An electron in a ring with a magnetic field and Robin walls: local-energy bounds

In effective atomic units, H = ½(−i∇ + A)² acts in the 2D continuum region 3 < r < 6, with ∂ψ/∂r = −0.25ψ at r = 3 and ∂ψ/∂r = −0.25ψ at r = 6. The vector potential A_φ = 0.125r describes a uniform field B = 0.25. States go as e^(imφ). Bound E, the second level with m = −2, from both sides. Levels are counted within that sector.

Bounds, including intermediate ones, are rounded outwards (lower ones down, upper ones up). Gaps and shortfalls come from the printed numbers.

Here ½(m/r + A_φ)² = 2/r² − 0.25 + 0.0078125r². Since −0.25 + 0.0078125r² ≥ −23/128, and the second level without it is at least 0.6842, E ≥ 0.5045.

Put r = 3 + 3x and write the radial function as f(x). On 0 < x < 1,
  Hf = [−(64 + 128x + 64x²)f″ − (64 + 64x)f′ + (49 − 252x + 198x² + 324x³ + 81x⁴)f]/(1152 + 2304x + 1152x²).
The boundary conditions are f′(0) = −(3/4)f(0) and f′(1) = −(3/4)f(1). Any such f with one simple node and a bounded local energy e = Hf/f is the second eigenfunction of H − e, with eigenvalue 0, so E lies between the extremes of e. The node is put at x = 5/11. For e to stay finite, f needs f″(5/11) = −(11/16)f′(5/11).

The simplest choice is f = 5769500 − 4327125x − 32825145x² + 35524093x³ − 8358075x⁴ = (5 − 11x)(1153900 + 1673155x − 2884088x² + 759825x³). Then e = (952252012 + 1609873795x − 189582884x² + 691109091x³ − 126957204x⁴ − 648473607x⁵ + 12572172x⁶ + 61545825x⁷)/(1329292800 + 4586060160x + 1861772544x² − 3842145792x³ − 1571832576x⁴ + 875318400x⁵), which is least near x = 0.47 and greatest at x = 1, so 0.499 ≤ E ≤ 0.730.

Degree 8 allows:
  f = (5 − 11x)(4700 + 6815x − 7134x² − 7197x³ + 3987x⁴ + 4827x⁵ − 4037x⁶ + 847x⁷) = 23500 − 17625x − 110635x² + 42489x³ + 99102x⁴ − 19722x⁵ − 73282x⁶ + 48642x⁷ − 9317x⁸,
  f′ = −17625 − 221270x + 127467x² + 396408x³ − 98610x⁴ − 439692x⁵ + 340494x⁶ − 74536x⁷,
  f″ = −221270 + 254934x + 1189224x² − 394440x³ − 2198460x⁴ + 2042964x⁵ − 521752x⁶,
  (1152 + 2304x + 1152x²)·Hf = 16440780 + 20510439x − 84903831x² − 142734057x³ + 64456392x⁴ + 155548047x⁵ − 55250829x⁶ − 28490529x⁷ + 12575613x⁸ − 13361850x⁹ + 7979400x¹⁰ + 921294x¹¹ − 754677x¹²,
  e = (1096052 + 3778677x + 2652834x² − 3679369x³ − 3797519x⁴ + 2015328x⁵ + 750333x⁶ − 248636x⁷ + 291375x⁸ − 249765x⁹ − 17523x¹⁰ + 22869x¹¹)/(1804800 + 6226560x + 4299264x² − 5625600x³ − 6735744x⁴ + 2151936x⁵ + 3687936x⁶ − 921600x⁷ − 899712x⁸ + 325248x⁹).
Expand both polynomials in x^j(1 − x)^(11 − j):
j | numerator | denominator | ratio
0 | 1096052 | 1804800 | 0.60730
1 | 15835249 | 26079360 | 0.60719
2 | 100722464 | 165828864 | 0.60739
3 | 371085182 | 611054976 | 0.60729
4 | 877407953 | 1445804160 | 0.60687
5 | 1395146613 | 2300018304 | 0.60658
6 | 1519909450 | 2504733312 | 0.60681
7 | 1132740368 | 1865122944 | 0.60733
8 | 565276768 | 930664704 | 0.60739
9 | 179920912 | 296520192 | 0.60677
10 | 32907424 | 54273024 | 0.60633
11 | 2614656 | 4313088 | 0.60621
The denominators are positive, so f has no other zero and e is a weighted mean of the ratios. Rows 11 and 8, rounded outwards, prove 0.60621 ≤ E ≤ 0.60740.

The next level in the sector is Δ ≈ 1.64 higher. Polynomials that share a numerical solution's node, near x = 0.4547, are fitted to flatten e about its energy. Checked exactly, they give:
degree | lower | upper | gap/Δ | seconds
6 | 0.5995 | 0.6096 | 0.0062 | 0.01
8 | 0.606849 | 0.606948 | 6.0e-5 | 0.02
10 | 0.6068972 | 0.6068986 | 8.5e-7 | 0.03

At E ≈ 0.6069 the eigenfunction's series begins 1 − 0.75x − 4.70x² + 1.80x³ + 4.26x⁴ − 1.07x⁵, and f/23500 begins 1 − 0.75x − 4.71x² + 1.81x³ + 4.22x⁴ − 0.839x⁵. The printed f of degree 8 has ⟨r⟩ ≈ 4.639, against 4.638 for the eigenfunction (both uncertified). Its bounds are 7.3e-4 Δ apart, while its mean energy is only 1.5e-8 Δ below E (from unrounded values). With the node held at 5/11, the fit of degree 10 gives only 0.60659 ≤ E ≤ 0.60733, a gap of 4.5e-4 Δ. The comparison bound falls short of the best upper bound by 0.062 Δ (potential's minimum).

Local-energy bounds on the same level as the outer wall moves:
outer wall's r | lower | upper
5.1 | 1.1617 | 1.1618
5.7 | 0.7285 | 0.7286
6 | 0.6068 | 0.6069
6.9 | 0.4131 | 0.4132